Thermal magnetization of the spin-½ Heisenberg antiferromagnet in a field on the chain at T = 4

The infinite chain has a site at each integer. Bonds join sites that differ by 1. Each site has Pauli matrices σ = (X, Y, Z), and H is the sum of σᵢ·σⱼ over bonds and −Zᵢ over sites. Bound ⟨Z₁⟩, where spin 1 is on the site at 0, in any equilibrium state at temperature T = 4 that has all of H's symmetries.

Bounds are rounded outwards (lower ones down, upper ones up), unless marked "about". Gaps come from the printed numbers.

In equilibrium no local operator a can lower the free energy, which gives the energy–entropy balance ⟨a†[H,a]⟩/T ≥ ⟨a†a⟩ ln(⟨a†a⟩/⟨aa†⟩). The right side is convex, and so at least its tangent (1 + t)⟨a†a⟩ − c⟨aa†⟩ whenever c ≥ eᵗ.

Let spins 2, 3 and 4 be those at positions 1, −1 and 2. Then [H, X₁] = −2iZ₁Y₂ − 2iZ₁Y₃ + 2iY₁Z₂ + 2iY₁Z₃ − 2iY₁ and [H, Z₁] = −2iY₁X₂ − 2iY₁X₃ + 2iX₁Y₂ + 2iX₁Y₃, and so on. Symmetry, with complex conjugation, reduces the averages needed below to m₁ = ⟨Z₁⟩, m₂ = ⟨X₁X₂⟩, m₃ = ⟨Z₁Z₂⟩, m₄ = ⟨X₁X₂Z₃⟩, m₅ = ⟨Z₁X₂X₃⟩, m₆ = ⟨X₂X₃⟩, m₇ = ⟨Z₁Z₂Z₃⟩ and m₈ = ⟨Z₂Z₃⟩. Each inequality is scaled to whole numbers.

For a lower bound:
a = Z₂ − X₁X₂ + Z₁ + Z₁Z₂ has ⟨a†a⟩ = 4 + 4m₁ + 2m₂ + 2m₃, ⟨aa†⟩ = 4 + 4m₁ + 2m₂ + 2m₃ and ⟨a†[H,a]⟩ = 4m₁ − 20m₂ − 4m₃ − 16m₄ − 8m₅ − 8m₆, and with t = 0, c = 1 gives m₁ − 5m₂ − m₃ − 4m₄ − 2m₅ − 2m₆ ≥ 0.
a = X₂ + iY₂ − X₁ − iY₁ has ⟨a†a⟩ = 4 − 4m₁ − 4m₂, ⟨aa†⟩ = 4 + 4m₁ − 4m₂ and ⟨a†[H,a]⟩ = −8 + 32m₁ − 16m₂ − 24m₃ − 8m₄ + 8m₅, and with t = 0, c = 1 gives −1 + 8m₁ − 2m₂ − 3m₃ − m₄ + m₅ ≥ 0.
a = X₁X₂ + iX₁Y₂ + iY₁X₂ − Y₁Y₂ has ⟨a†a⟩ = 4 − 8m₁ + 4m₃, ⟨aa†⟩ = 4 + 8m₁ + 4m₃ and ⟨a†[H,a]⟩ = −16 + 48m₁ − 16m₂ − 32m₃ + 16m₄ + 16m₇ − 16m₈, and with t = 1/8, c = 17/15 gives −119 + 902m₁ − 120m₂ − 239m₃ + 120m₄ + 120m₇ − 120m₈ ≥ 0.
a = X₂ + iY₂ + Z₁X₂ + iZ₁Y₂ has ⟨a†a⟩ = 4 − 4m₃, ⟨aa†⟩ = 4 + 8m₁ + 4m₃ and ⟨a†[H,a]⟩ = 8m₁ − 32m₂ − 8m₃ − 8m₇ + 8m₈, and with t = 1/2, c = 5/3 gives 1 + 23m₁ − 12m₂ + 16m₃ − 3m₇ + 3m₈ ≥ 0.
a = X₂ + iY₂ − X₁Z₂ − iY₁Z₂ has ⟨a†a⟩ = 4 − 4m₁ − 4m₂, ⟨aa†⟩ = 4 + 4m₁ + 4m₂ and ⟨a†[H,a]⟩ = 16m₁ − 24m₂ − 16m₃ + 8m₆, and with t = 1, c = 11/4 gives 3 + 23m₁ + 13m₂ − 4m₃ + 2m₆ ≥ 0.
Added with weights 19, 38, 1, 36, 55, these make 44 + 3318m₁ − 8m₂ − 16m₃ + 6m₄ + 72m₆ + 12m₇ − 12m₈ ≥ 0. As no m exceeds 1 in size, m₁ ≥ −85/1659, about −0.051.

For an upper bound:
a = X₂ − iY₂ − X₁ + iY₁ has ⟨a†a⟩ = 4 + 4m₁ − 4m₂, ⟨aa†⟩ = 4 − 4m₁ − 4m₂ and ⟨a†[H,a]⟩ = 8 − 16m₁ − 32m₂ − 24m₃ + 8m₄ − 8m₅, and with t = 1/2, c = 5/3 gives 4 − 25m₁ − 13m₂ − 9m₃ + 3m₄ − 3m₅ ≥ 0.
a = X₂ − iY₂ + X₁ − iY₁ has ⟨a†a⟩ = 4 + 4m₁ + 4m₂, ⟨aa†⟩ = 4 − 4m₁ + 4m₂ and ⟨a†[H,a]⟩ = 8 − 8m₃ − 8m₄ + 8m₅, and with t = 1, c = 11/4 gives 5 − 19m₁ + 3m₂ − 2m₃ − 2m₄ + 2m₅ ≥ 0.
a = X₁X₂ − iX₁Y₂ − iY₁X₂ − Y₁Y₂ has ⟨a†a⟩ = 4 + 8m₁ + 4m₃, ⟨aa†⟩ = 4 − 8m₁ + 4m₃ and ⟨a†[H,a]⟩ = 16 + 16m₁ − 16m₂ − 16m₄ − 16m₇ − 16m₈, and with t = 3/2, c = 9/2 gives 3 − 13m₁ − m₂ + 2m₃ − m₄ − m₇ − m₈ ≥ 0.
a = X₂ − iY₂ + X₁Z₂ − iY₁Z₂ has ⟨a†a⟩ = 4 + 4m₁ − 4m₂, ⟨aa†⟩ = 4 − 4m₁ + 4m₂ and ⟨a†[H,a]⟩ = 16 − 40m₂ − 16m₃ + 8m₆, and with t = 3/2, c = 9/2 gives 6 − 14m₁ + 9m₂ − 2m₃ + m₆ ≥ 0.
a = X₂ − iY₂ − Z₁X₂ + iZ₁Y₂ has ⟨a†a⟩ = 4 − 4m₃, ⟨aa†⟩ = 4 − 8m₁ + 4m₃ and ⟨a†[H,a]⟩ = 16 − 8m₁ − 32m₂ − 24m₃ + 8m₇ + 8m₈, and with t = 3/2, c = 9/2 gives 6 − 19m₁ − 4m₂ + 11m₃ + m₇ + m₈ ≥ 0.
Added with weights 5, 8, 6, 8, 6, these make 162 − 581m₁ + m₂ + m₃ − 7m₄ + m₅ + 8m₆ ≥ 0. As no m exceeds 1 in size, m₁ ≤ 180/581, about 0.310.

Imposing this for every a on k connected sites, at 12 equally spaced t up to ±1.375, with stationarity and positive density matrices on k + 1 sites, is a semidefinite program. Gaps are relative to a 14-site cluster's uncertified 0.14.
k | shapes of k sites | unknown averages | m₁ ≥ | m₁ ≤ | gap | time
1 | 1 | 3 | −0.216 | 0.389 | 432% | 0.06 s
2 | 1 | 8 | 0.009 | 0.263 | 181% | 0.08 s
3 | 1 | 23 | 0.060 | 0.211 | 108% | 0.6 s
4 | 1 | 71 | 0.087 | 0.186 | 71% | 52 s

At k = 3, the range is [−1.000, 1.000] without the balance inequalities, [−0.031, 0.322] with only the negative t, [0.053, 0.212] with only the positive t, and [0.056, 0.216] with four t up to ±1.125. Leaving out stationarity changes neither end by as much as 0.001. At other temperatures, with the t spaced to suit, it is [0.048, 0.061] at T = 16, [0.071, 0.118] at T = 8, [−0.019, 0.311] at T = 2 and [−0.088, 0.362] at T = 1.